Boundary terms in a cluster bound for the ionic Hubbard model on the dice lattice at n = 1

Spin-½ electrons move on an infinite two-dimensional lattice with sites A, B and C in each cell. Each cell's bonds, with the far end's cell offset in brackets, are A–B, B–A(1,0), C–A(1,0), B–A(0,1), C–A(0,1), C–A(1,1). Coordination numbers are 6 for A, and 3 for B and C.

  H = −Σ_bonds t T_ij + Σ_sites [(U/2) q_i² + ε q_i],

with T_ij = Σ_σ (c†_iσ c_jσ + h.c.) and q_i = n_i − 1. Here t = 1 and U = 12; ε = 1 on A; ε = −1 on B and C. There is n = 1 electron per site, and e is the ground-state energy per site.

Take the cluster A00 B00 C00 A01 A10, with sites numbered 1 to 5 in that order. Sites are named by position, so B10 is site B of cell (1,0). Which equalities between the means of equivalent operators raise its lower bound on e most, once the weights of H's own terms are optimized?

Bounds are rounded outwards (lower ones down, upper ones up). Gaps and percentages come from the printed numbers.

Averaging a ground state over the lattice's symmetries keeps its energy and gives equivalent terms equal means. The equivalent sites are B ~ C. So if a cluster operator h has the same total coefficient, for each type of term, as one cell of H − μ Σ q_i, then 3e = ⟨h⟩, which is at least the lowest level λ of h over all sectors of particle number and Sᶻ. Each bound has its own best μ, and a cluster's means refer to a mixture of the lowest states of h with the right density. The cluster has the bonds 12 24 25 34 35. Equal weights give
  h = −1.2(T_12 + T_24 + T_25 + T_34 + T_35) + 2(q_1² + q_4² + q_5²) + 6(q_2² + q_3²) + (1/3)(q_1 + q_4 + q_5) − (q_2 + q_3) − μ[(1/3)(q_1 + q_4 + q_5) + (q_2 + q_3)],
and e ≥ −0.7409 at μ ≈ −2.00. The largest sector has 100 states. Some of the means that should agree are (uncertified)
  q_1² 0.074, q_4² 0.093;
  q_2² 0.124, q_3² 0.092;
  T_12 0.870, T_24 0.547, T_34 0.698.
The optimized weights, at μ = −1.5, round to
  h = −1.28 T_12 − 3.57(T_24 + T_25)/2 − 1.15(T_34 + T_35)/2 + 0.49 q_1² + 5.51(q_4² + q_5²)/2 + 11.27 q_2² + 0.73 q_3² + 0.54 q_1 + 1.96(q_4 + q_5)/2 + 0.34 q_2 + 0.66 q_3.
With 0, 1, 2, … electrons the lowest levels are about 14.50, 2.79, −0.46, −1.79, −2.007, −2.006, −0.89, 0.68, 3.92, 9.01, 21.50. The proved minimum gives e ≥ −2.0066/3 ≥ −0.6689.

Upper bounds come from trial states. Uncorrelated sites, filled at random so as to minimize just the on-site terms, have energy 0. A Hartree–Fock state (local spins up to 0.48, a net spin of 0.17 per site) gives e ≤ −0.3283. Separate strips holding 5/6 of the bonds, in matrix-product states of bond dimension 120, give e ≤ −0.3168. A gap is the distance from a lower bound to −0.3283, relative to the energy 0.3283 gained over the uncorrelated sites.

If operators F and G are equivalent in the lattice, a multiple of F − G may be added to h, and the best one forces ⟨F⟩ = ⟨G⟩. Below, operators are averaged over the permutations generated by (4 5). We write S_i for the spin at i, P_ij = c†_i↑ c†_i↓ c_j↓ c_j↑ + h.c., X_ij = Σ_σ (c†_iσ c_jσ + h.c.)(n_i,−σ − ½), Y_ij = Σ_σ (c†_iσ c_jσ + h.c.)(n_i,−σ − n_j,−σ)², S_ij = ½ c†_i σ c_j + h.c. (σ being the Pauli matrices) and R_kij = c†_k↑ c†_k↓ (c_i↓ c_j↑ + c_j↓ c_i↑) + h.c. For the five types of operator whose means disagree most, among simple ones on up to three orbitals, imposing just the most violated relation gives
  S_3·S_45 − S_2·S_14, with mean 0.273: e ≥ −0.6322;
  Y_34 − Y_12, with mean 0.079: e ≥ −0.6459;
  X_45 − X_41, with mean 0.076: e ≥ −0.6347;
  q_4² T_12 − q_4² T_35, with mean 0.061: e ≥ −0.6397;
  S_1·S_2 − S_3·S_4, with mean 0.048: e ≥ −0.6674.
Each step below makes such trials and keeps the best, reoptimizing all coefficients. An arrow is a translation, and ~ another symmetry.
step | F | G | their sites | ⟨F⟩, ⟨G⟩ before | both after | lower bound | its rise as a share of the starting gap
1 | S_3·S_45 | S_2·S_14 | C00 A01 A10 ~ B00 A00 A01 | 0.078, −0.195 | −0.116 | −0.6322 | 11%
2 | X_45 | X_41 | A01 A10 ~ A01 A00 | 0.071, −0.004 | 0.058 | −0.6054 | 7.9%
3 | X_45 | X_14 | A01 A10 ~ A00 A01 | 0.058, 0.030 | 0.056 | −0.6016 | 1.1%
4 | X_12 | X_43 | A00 B00 ~ A01 C00 | −0.001, −0.040 | −0.022 | −0.5987 | 0.9%
5 | Y_34 | Y_24 | C00 A01 ~ B00 A01 | 0.519, 0.503 | 0.507 | −0.5976 | 0.3%
6 | S_4·S_12 | S_4·S_35 | A01 A00 B00 ~ A01 C00 A10 | 0.010, −0.003 | 0.007 | −0.5969 | 0.2%
7 | q_2² S_1·S_4 | q_3² S_4·S_5 | B00 A00 A01 ~ C00 A01 A10 | 0.006, −0.005 | 0.006 | −0.5954 | 0.4%
8 | S_2·S_45 | S_3·S_45 | B00 A01 A10 ~ C00 A01 A10 | −0.024, −0.049 | −0.041 | −0.5949 | 0.1%
9 | Y_45 | Y_14 | A01 A10 ~ A00 A01 | 0.003, −0.003 | 0.001 | −0.5945 | 0.1%
10 | X_34 | X_24 | C00 A01 ~ B00 A01 | 0.020, 0.008 | 0.011 | −0.5941 | 0.1%
11 | P_14 | P_45 | A00 A01 ~ A01 A10 | −0.002, −0.008 | −0.006 | −0.5924 | 0.5%
12 | R_145 | R_415 | A00 A01 A10 ~ A01 A00 A10 | 0.001, −0.006 | −0.006 | −0.5916 | 0.2%
13 | Y_12 | Y_24 | A00 B00 ~ B00 A01 | 0.510, 0.504 | 0.505 | −0.5912 | 0.1%
14 | q_4² S_2·S_5 | q_4² S_1·S_2 | A01 B00 A10 ~ A01 A00 B00 | −0.015, −0.020 | −0.017 | −0.5907 | 0.1%
15 | S_4·S_15 | S_1·S_45 | A01 A00 A10 ~ A00 A01 A10 | −0.015, −0.027 | −0.020 | −0.5898 | 0.3%

At step 2 the largest mismatch, 0.081 between S_3·S_4 and S_1·S_2, would have gained 0.0040, against 0.0268 for the one kept.

Optimizing the weights of H's terms imposes 6 relations and gives −0.6689. Whole families add to that:
family | more relations | lower bound | share of that gap closed
+ X_ij | 7 | −0.6190 | 15%
+ S_k·S_ij | 7 | −0.6256 | 13%
+ q_k² T_ij | 7 | −0.6334 | 10%
+ Y_ij | 3 | −0.6457 | 6.8%
+ q_i² q_j² | 3 | −0.6535 | 4.5%
+ q_k² S_i·S_j | 7 | −0.6579 | 3.2%
+ P_ij | 3 | −0.6614 | 2.2%
+ q_k T_ij | 7 | −0.6620 | 2.0%
+ R_kij | 7 | −0.6623 | 1.9%
+ q_i q_j | 3 | −0.6633 | 1.6%
+ q_i q_j² | 7 | −0.6647 | 1.2%
+ q_k S_i·S_j | 7 | −0.6663 | 0.8%
+ S_i·S_j | 3 | −0.6663 | 0.8%
+ T_ij | 1 | −0.6671 | 0.5%
+ q_k q_i q_j | 2 | −0.6685 | 0.1%
+ the families on up to two orbitals together | 30 | −0.5986 | 21%
+ the families on up to three orbitals together | 74 | −0.5876 | 24%
The first eight families' largest mismatches at the optimized weights are X_45 0.086 against X_41 0.010; S_3·S_45 0.078 against S_2·S_14 −0.195; q_4² T_12 0.078 against q_4² T_35 0.017; Y_34 0.610 against Y_12 0.531; q_1² q_4² 0.018 against q_4² q_5² 0.009; q_4² S_2·S_5 −0.013 against q_4² S_3·S_5 −0.024; P_34 0.039 against P_12 0.032; q_2 T_14 −0.067 against q_3 T_45 −0.079.
The last row took 4 s from a warm start, and the 15 chosen relations reach 97% of its gain over their starting point.

The gap 0.2593 of the best bound splits among the terms of H by the difference of their uncertified means:
term | coefficient per site | mean in the bound | in the best trial state | part of the gap
q_i² on A | 2 | 0.0620 | 0.0785 | 0.0330
q_i on A | 1/3 | −0.00002 | −0.0213 | −0.0071
q_i² on B and C | 4 | 0.0833 | 0.0400 | −0.1732
q_i on B and C | −2/3 | 0.00001 | 0.0107 | −0.0071
T_ij | −2 | 0.5224 | 0.3156 | 0.4136
These approximate parts add up to 0.2592.

Result: −0.5876 ≤ e ≤ −0.3283, a gap of 79%. The lower bound comes from adding the families on up to three orbitals together, by a separate certificate that is not shown.